Ground state of 4 logarithmic charges on the real line beside 1 fixed charge

4 classical unit charges move on the real line, with the pair energy −ln|x − x′|. Each also has the energy U(x) = x²/2 − 3x − 5 ln|x|, from a displaced harmonic trap and a charge 5 fixed at 0. Find the lowest energy E₀, and how many charges lie on each side of 0.

Bounds, including the cost of any other n, are rounded outwards (lower ones down, upper ones up). Gaps come from the printed bounds.

With the order fixed, and the number n of charges left of 0, every term is convex, so the energy lies above its tangent plane and a stationary point is that sector's minimum. Following Stieltjes, let y = Π(x − x_i). The force on x_i from the other mobile charges is y″/(2y′), and must equal U′ = x − 3 − 5/x. So xy″ + (−2x² + 6x + 10)y′ vanishes at all 4 zeros of y, and is a multiple of y. The leading power fixes the factor as −8x + λ, with λ still free.

Moving −8xy to the left leaves a tridiagonal eigenvalue problem for λ:
1 ↦ 8x
x ↦ 6x² + 6x + 10
x² ↦ 4x³ + 12x² + 22x
x³ ↦ 2x⁴ + 18x³ + 36x²
x⁴ ↦ 24x⁴ + 52x³
The leading minors of λ minus this matrix, by the three-term recursion, are
λ
λ² − 6λ − 80
λ³ − 18λ² − 140λ + 960
λ⁴ − 36λ³ + 40λ² + 4344λ − 5760
λ⁵ − 60λ⁴ + 800λ³ + 5256λ² − 95456λ + 38400

The last has 5 real roots. Each gives a y with a different n, as isolating its zeros in interval arithmetic shows, so every sector is covered. Σx and E use the unrounded zeros.
λ | Σx | zeros | n | E, at least
−10.056 | 17.028 | 2.83, 3.778, 4.701, 5.718 | 0 | −43.079832
0.412 | 11.794 | −1.322, 3.308, 4.358, 5.449 | 1 | −33.9859
11.436 | 6.282 | −1.696, −0.992, 3.868, 5.102 | 2 | −20.8135
23.027 | 0.487 | −1.992, −1.324, −0.792, 4.595 | 3 | −3.5327
35.181 | −5.591 | −2.249, −1.599, −1.088, −0.654 | 4 | 18.0626
Each sector attains its E, so −43.079832 ≤ E₀ ≤ −43.079831, with n = 0. Any other n costs at least 9.0 more. For n = 0, y ≈ x⁴ − 17.03x³ + 106.4x² − 289.1x + 287.5.

Cluster bounds, for comparison. Averaging over all subsets of m charges, E is 12/(m(m − 1)) times the mean energy of a subset in the weaker field tU, with t = (m − 1)/3. The same equation gives a subset's minimum. The last column is the gap per pair, relative to the unit coupling.
m | t | best positions | minimum | factor | lower bound | gap
2 | 1/3 | 3.179, 5.332 | −7.57231 | 6 | −45.434 | 39%
3 | 2/3 | 2.953, 4.235, 5.581 | −21.93403 | 2 | −43.869 | 13%